Pairing of 16 active electrons in shells of a cubic grain: quasi-spin bounds

Above one frozen level, the model keeps four levels at ε = 0, 3, 5, 6 (in model units), with room for Ω = 3, 3, 3, 1 time-reversed pairs. All 16 electrons are paired (seniority 0). With p_j pairs in level j, and S₊ = Σ S_j₊ creating a pair in any state,
H = 6 p₂ + 10 p₃ + 12 p₄ − G S₊S₋, G = 1.5.
Bound the lowest energy E in this sector.

Bounds are rounded outwards (lower ones down, upper ones up), and the terms that go into them to the safe side. Gaps come from the printed numbers, unless stated otherwise.

The levels are quasi-spins 3/2, 3/2, 3/2, 1/2, with S_j₊S_j₋ = p_j(Ω_j − p_j + 1). The Fermi sea p = (3, 3, 2, 0) gives E ≤ 38 − 1.5·(3·1 + 3·1 + 2·2) = 23. The total quasi-spin is ≤ 5, so its Casimir gives S₊S₋ ≤ 8·3 = 24 and E ≥ 38 − 1.5·24 = 2. The state φ that attains 24 fills each level to 4/5, and has energy (4/5)·60 − 36 ≤ 12.00.

Cauchy–Schwarz. Here the hole ordering S₊S₋ = S₋S₊ + 6 does better. With weights w = 0.203, 0.279, 0.37, 0.148 of sum 1, S₋S₊ ≤ Σ S_j₋S_j₊/w_j, so H ≥ Σ f_j(p_j) − 9 with convex f_j:
f₁ = −(1.5/0.203)(p + 1)(3 − p), increments −7.39, 7.39, 22.17
f₂ = 6 p − (1.5/0.279)(p + 1)(3 − p), increments 0.62, 11.38, 22.13
f₃ = 10 p − (1.5/0.37)(p + 1)(3 − p), increments 5.95, 14.05, 22.16
f₄ = 12 p − (1.5/0.148)(p + 1)(1 − p), increments 22.14
The 8 smallest increments end at 22.14 (next: 22.16) and give p = (2, 3, 2, 1), so E ≥ −22.168 + 18 + 7.837 + 12 − 9 ≥ 6.66.

Hole pairs as bosons. The full levels have Σ 2ε_jΩ_j = 60, and S₊S₋ = S₋S₊ + 6. Since Ω_j − p_j ≥ S_j₋S_j₊/Ω_j, Cauchy–Schwarz shows that each of the 2 missing pairs takes away at most z, for any z > 12 with G Σ Ω_j/(z − 2ε_j) ≤ 1. At z = 22.15 that sum is 1.5·(3/22.15 + 3/16.15 + 3/12.15 + 1/10.15) < 1, so E ≥ 60 − 9 − 2·22.15 ≥ 6.70.

Two-level pieces. Write H as a sum of three pieces, each with one step of the spectrum and a share of G, so that E is at least the sum of their minima. With q pairs above level k, a piece is tridiagonal in q, for two quasi-spins that Perron–Frobenius makes maximal.
k | piece | quasi-spins | q | lowest ≥
1 | 6 q − 0.6 S₊S₋ | 3/2, 7/2 | 5 to 7 | 17.624
2 | 4 q − 0.645 S₊S₋ | 3, 2 | 2 to 4 | −3.783
3 | 2 q − 0.255 S₊S₋ | 9/2, 1/2 | 0 to 1 | −4.892
Piece 1 has diagonal (19.2, 26.4, 36) and off-diagonal −0.6·(6, √28). Shifted by −17.624, its pivots are 1.58, 0.553, 0.14 > 0.
Piece 2 has diagonal (0.26, 1.68, 5.68) and off-diagonal −0.645·(6, √40). Shifted by 3.783, its pivots are 4.04, 1.76, 0.00034 > 0.
Piece 3 has diagonal (−4.08, −3.61) and off-diagonal −0.255·(4). Shifted by 4.892, its pivots are 0.812, 0.00072 > 0.
Summing all three, E ≥ 8.94.

Barta. No off-diagonal element of H is positive, so E is at least the least local energy Hψ/ψ of any ψ > 0. With the amplitude Π x_j^p_j on each placement of the 8 pairs, Hψ/ψ = Σ 2ε_j p_j − G[8 + (Σ p_j/x_j)(Σ (Ω_j − p_j) x_j)]. For x = 1, 0.729, 0.548, 0.46, the five lowest of the 9 fillings p and the highest are
(1, 3, 3, 1): 60 − 1.5·(8 + 12.7636·2) ≥ 9.709
(3, 1, 3, 1): 48 − 1.5·(8 + 12.02011·1.458) ≥ 9.712
(3, 3, 2, 0): 38 − 1.5·(8 + 10.7649·1.008) ≥ 9.723
(3, 3, 1, 1): 40 − 1.5·(8 + 11.114·1.096) ≥ 9.728
(3, 2, 2, 1): 44 − 1.5·(8 + 11.5671·1.277) ≥ 9.843
(2, 3, 3, 0): 48 − 1.5·(8 + 11.5897·1.46) ≥ 10.618
So E ≥ 9.709.

The projected BCS state (S₁₊ + 0.72 S₂₊ + 0.54 S₃₊ + 0.46 S₄₊)⁸|0⟩/8! has a squared norm of about 0.181, the t⁸ coefficient of (1 + t)³ (1 + 0.5184 t)³ (1 + 0.2916 t)³ (1 + 0.2116 t). It has ⟨p⟩ ≈ 2.72, 2.49, 2.15, 0.636 and, from unrounded values, Σ 2ε_j⟨p_j⟩ ≤ 44.08334 and ⟨S₊S₋⟩ ≥ 22.779916, so E ≤ 44.08334 − 1.5·22.779916 ≤ 9.9135. Barta's least and greatest local energies Hψ/ψ for a converged ψ > 0 (9 components, 10 ms) give 9.9120 ≤ E ≤ 9.9121, with ⟨p⟩ ≈ 2.73, 2.49, 2.15, 0.633. That upper bound is a gain of 13.0879 on the sea, of which this projected state misses 0.011%.

The column G = 1.5 gives the gap from each lower bound above to 9.9121, as a share of that gain. The other two use their own gains, and retuned, unrounded bounds.
method | G = 0.375 | G = 1.5 | G = 6 | time
Casimir | 391% | 60% | 13% | <1 ms
Cauchy–Schwarz | 116% | 25% | 16% | 30 ms
bosons | 133% | 25% | 10% | 70 ms
two-level pieces | 94% | 7.4% | 0.36% | 20 ms
Barta | 20% | 1.6% | 0.087% | 10 ms